Weighted cluster bounds for the spinless model with two repulsions on the stacked honeycomb lattice at n = 1/4

Spinless fermions move on an infinite three-dimensional lattice with sites A and B in each cell. Each cell's bonds, with the far end's cell offset in brackets, are of three types:
  α: A–B, B–A(1,0,0), B–A(0,1,0), with t = 1, V = 1
  β (between layers): A–A(0,0,1), B–B(0,0,1), with t = 0.25, V = 0.25
  γ (farther pairs): A–B(0,0,1), B–A(0,0,1), B–A(1,0,1), B–A(1,0,−1), B–A(0,1,1), B–A(0,1,−1), with t = 0, V = 0.5
Each site has eleven bonds.

  H = Σ_bonds [−t T_ij + V n_i n_j],

with T_ij = c†_i c_j + h.c. and n_i = c†_i c_i. There are n = 1/4 fermions per site, or 1/2 per cell, and e is the ground-state energy per site. How well do clusters of 2 to 14 sites bound e from below?

Bounds are rounded outwards (lower ones down, upper ones up), and a tiny safety margin can shift even round values. Unless stated otherwise, gaps and percentages come from the printed numbers.

Single bonds. First write H as a sum of two-site operators h.
  α, 3 per cell: h = −T_12 + n_1 n_2. With N = 0 to 2 fermions the lowest levels are 0, −1 and 1.
  β, 2 per cell: h = −0.25 T_12 + 0.25 n_1 n_2. The levels are 0, −0.25 and 0.25.
  γ, 6 per cell: h = 0.5 n_1 n_2. The levels are 0, 0 and 0.5.
The minima add, so e ≥ [3 × (−1) + 2 × (−0.25) + 6 × (0)]/2 = −1.7500.

Upper bounds come from trial states. Uncorrelated sites, filled at random, have energy 13/64. A Hartree–Fock state with about equal densities on all sites gives e ≤ −0.4049. Separate rods holding 8/33 of the bonds, in matrix-product states of bond dimension 50, give e ≤ −0.3727. A gap is the distance from a lower bound to −0.4049, relative to the energy 13/64 + 0.4049 ≈ 0.6080 gained over the uncorrelated sites.

Anderson's clusters. Averaging a ground state over the lattice's symmetries keeps its energy and gives equivalent terms equal means. All sites are equivalent. So if a cluster operator h has the same total coefficient, for each type of term, as one cell of H − μ Σ n_i, then 2e − 0.5μ = ⟨h⟩, which is at least the lowest level λ of h over all sectors of particle number. Each bound has its own best μ, and a cluster's means refer to a mixture of the lowest states of h with the right density. The table gives the lower bound on e when each total is shared equally, and when the shares are optimized. Sites are named by position, so B100 is site B of cell (1,0,0).
row | sites | shape | bonds | largest sector | equal weights | optimized | gap | seconds
(a) | A000 B000 A001 | triangle | 1α 1β 1γ | 3 | −1.1406 | −0.8751 | 77% | <0.1
(b) | A000 B000 A001 B001 | complete graph | 2α 2β 2γ | 6 | −0.8751 | −0.8751 | 77% | <0.1
(c) | A000 B000 A001 B001 A010 | five triangles | 3α 2β 3γ | 10 | −0.8002 | −0.7567 | 58% | <0.1
(d) | A000 B000 A001 B001 A010 A011 | eight triangles | 4α 3β 4γ | 20 | −0.7340 | −0.6992 | 48% | <0.1
(e) | B000 B001 A010 B010 A100 B100 A110 | two triangles, two 6-rings | 6α 1β 2γ | 35 | −0.7344 | −0.6802 | 45% | <0.1
(f) | A000 B000 A001 B001 A010 A011 A100 | nine triangles | 5α 3β 5γ | 35 | −0.7245 | −0.6521 | 41% | 0.1
(g) | B000 B001 A010 B010 A011 A100 B100 A110 | six triangles, four 6-rings | 7α 2β 4γ | 70 | −0.7021 | −0.6316 | 37% | 0.1
(h) | A000 B000 A001 B001 A010 A011 A100 A101 | twelve triangles | 6α 4β 6γ | 70 | −0.7271 | −0.6414 | 39% | <0.1
(i) | B000 B001 A010 B010 A011 B011 A100 B100 A110 | ten triangles, eight 6-rings | 8α 3β 6γ | 126 | −0.6493 | −0.6015 | 32% | 0.2
(j) | A000 B000 A001 B001 B002 A010 A011 A100 A101 | 15 triangles | 6α 5β 9γ | 126 | −0.7458 | −0.6411 | 39% | 0.3
(k) | B000 B001 A010 B010 A011 B011 A100 B100 A101 A110 | 14 triangles, 16 6-rings | 9α 4β 8γ | 252 | −0.6208 | −0.5862 | 30% | 0.5
(l) | A000 B000 A001 B001 A002 B002 A010 A011 A100 A101 | 18 triangles | 7α 6β 10γ | 252 | −0.7295 | −0.6411 | 39% | 1
(m) | B000 B001 A010 B010 A011 B011 A100 B100 A101 B101 A110 A111 | 24 triangles, 64 6-rings | 12α 6β 12γ | 924 | −0.5605 | −0.5605 | 26% | 0.2
(n) | A000 B000 A001 B001 A002 B002 A010 A011 A012 A100 A101 A102 | 24 triangles | 9α 8β 12γ | 924 | −0.7255 | −0.6411 | 39% | 0.8
(o) | A000 B000 A001 B001 A010 B010 A011 B011 A100 B100 A101 B101 A110 A111 | 28 triangles, 64 6-rings | 14α 7β 14γ | 3432 | −0.5659 | −0.5438 | 23% | 3
(p) | A000 B000 A001 B001 A002 B002 A003 B003 A010 A011 A012 A100 A101 A102 | 30 triangles | 10α 10β 16γ | 3432 | −0.7252 | −0.6411 | 39% | 13
With equal weights (e), (h), (j), (l), (n), (o) and (p) each lose to some smaller cluster. At equal size, optimized (g) beats (h), (i) beats (j), (k) beats (l) and (o) beats (p) despite having fewer bonds.

Number the sites as listed, from 1. Row (a) has bonds α 12, β 13, γ 23. Its optimized weights, at μ = −3.5, round to
  h = −3 T_12 − 0.5 T_13 + 3 n_1 n_2 + 0.5 n_1 n_3 + 3 n_2 n_3 + 3.5 n_1 + 3 n_2 + 0.5 n_3.
With 0, 1, 2, … fermions the lowest levels are about 0.000, 0.000, 2.33, 13.50. The proved minimum gives e ≥ [−0.0001 − 3.5 × 0.5]/2 ≥ −0.8751.

Row (c) has bonds α 12 25 34, β 13 24, γ 14 23 45. Its optimized weights, at μ = −1.098, round to
  h = −0.09 T_12 − 2.372 T_25 − 0.538 T_34 − 0.236 T_13 − 0.264 T_24 + 4.707 n_1 n_2 − 1.471 n_2 n_5 − 0.236 n_3 n_4 + 0.353 n_1 n_3 + 0.147 n_2 n_4 + 0.57 n_1 n_4 + 1.258 n_2 n_3 + 1.172 n_4 n_5 − 0.676 n_1 + 1.651 n_2 − 0.1 n_3 − 0.173 n_4 + 1.494 n_5.
The levels are about 0.00, −0.964, −0.965, −0.32, 1.46, 8.70. The proved minimum gives e ≥ [−0.9646 − 1.098 × 0.5]/2 = −0.7568. A separate certificate, not shown, has less rounded coefficients, and its own minimum over all particle numbers gives −0.7567.

Row (d) has bonds α 12 25 34 46, β 13 24 56, γ 14 23 26 45. Its optimized weights, at μ = −1.37, round to
  h = −3(T_12 + T_25 + T_34 + T_46)/4 − 0.41(T_13 + T_56)/2 − 0.09 T_24 + 3(n_1 n_2 + n_2 n_5 + n_3 n_4 + n_4 n_6)/4 + 0.04(n_1 n_3 + n_5 n_6)/2 + 0.46 n_2 n_4 + 3(n_1 n_4 + n_2 n_3 + n_2 n_6 + n_4 n_5)/4 + 1.22(n_1 + n_3 + n_5 + n_6)/4 + 1.52(n_2 + n_4)/2.
The levels are about 0.00, −0.713, −0.713, −0.24, 0.51, 4.51, 9.24. The proved minimum gives e ≥ [−0.7133 − 1.37 × 0.5]/2 ≥ −0.6992.

Row (i) has bonds α 13 17 25 34 49 56 78 89, β 12 35 46, γ 15 23 27 36 45 69. In its certificate, at μ = −0.62, h is the sum over rows of the coefficient times the average of the operators.
operators | equal share | mean at equal shares (uncertified) | optimized coefficient, rounded
T_ij on α bonds, total −3:
  T_13, T_34 | 1/4 | 0.33 | −1.04
  T_17, T_49 | 1/4 | 0.32 | −0.91
  T_25, T_56 | 1/4 | 0.41 | −0.41
  T_78, T_89 | 1/4 | 0.62 | −0.64
T_ij on β bonds, total −0.5:
  T_12, T_46 | 2/3 | 0.25 | −0.39
  T_35 | 1/3 | 0.49 | −0.11
n_i n_j on α bonds, total 3:
  n_1 n_3, n_3 n_4 | 1/4 | 0.02 | 1.35
  n_1 n_7, n_4 n_9 | 1/4 | 0.02 | 0.76
  n_2 n_5, n_5 n_6 | 1/4 | 0.002 | 0.42
  n_7 n_8, n_8 n_9 | 1/4 | 0.02 | 0.47
n_i n_j on β bonds, total 0.5:
  n_1 n_2, n_4 n_6 | 2/3 | 0.01 | 0.18
  n_3 n_5 | 1/3 | 0.01 | 0.32
n_i n_j on γ bonds, total 3:
  n_1 n_5, n_4 n_5 | 1/3 | 0.03 | 1.33
  n_2 n_3, n_3 n_6 | 1/3 | 0.004 | 0.82
  n_2 n_7, n_6 n_9 | 1/3 | 0.03 | 0.85
n_i, total 1.24:
  n_1, n_4 | 2/9 | 0.20 | 0.61
  n_2, n_6 | 2/9 | 0.15 | −0.16
  n_3 | 1/9 | 0.23 | 0.08
  n_5 | 1/9 | 0.30 | −0.15
  n_7, n_9 | 2/9 | 0.29 | 0.56
  n_8 | 1/9 | 0.43 | 0.3
The levels are about 0.00, −0.74, −0.893, −0.894, −0.64, −0.19, 1.01, 2.48, 4.57, 7.74. The proved minimum gives e ≥ [−0.8942 − 0.62 × 0.5]/2 = −0.6021. A separate certificate with less rounded coefficients gives −0.6015. Equal weights let ⟨T_78⟩ exceed ⟨T_17⟩ by 0.30, and the optimum brings both to about 0.40.

Reweighting (i) gains 0.0478, or 20% of its gap at equal weights. By the unrounded bounds of separate runs, reweighting only n_i gives 71% of that gain, only T_ij gives 66% and only n_i n_j gives 37%. Reweighting all but n_i gives 86%, all but T_ij gives 86% and all but n_i n_j gives 96%.

The gap 0.1966 of (i) splits among the terms of H by the difference of their uncertified means:
term | coefficient per site | mean in the bound | in the best trial state | part of the gap
T_ij on α bonds | −1.5 | 0.40204 | 0.35583 | 0.0693
T_ij on β bonds | −0.25 | 0.31859 | 0.10132 | 0.0543
n_i n_j on α bonds | 1.5 | 0.01337 | 0.03084 | 0.0262
n_i n_j on β bonds | 0.25 | 0.03684 | 0.05993 | 0.0058
n_i n_j on γ bonds | 1.5 | 0.03468 | 0.06188 | 0.0408
These approximate parts add up to 0.1964.

Result: −0.5438 ≤ e ≤ −0.4049, a gap of 23%. The lower bound comes from row (o), by a separate certificate that is not shown.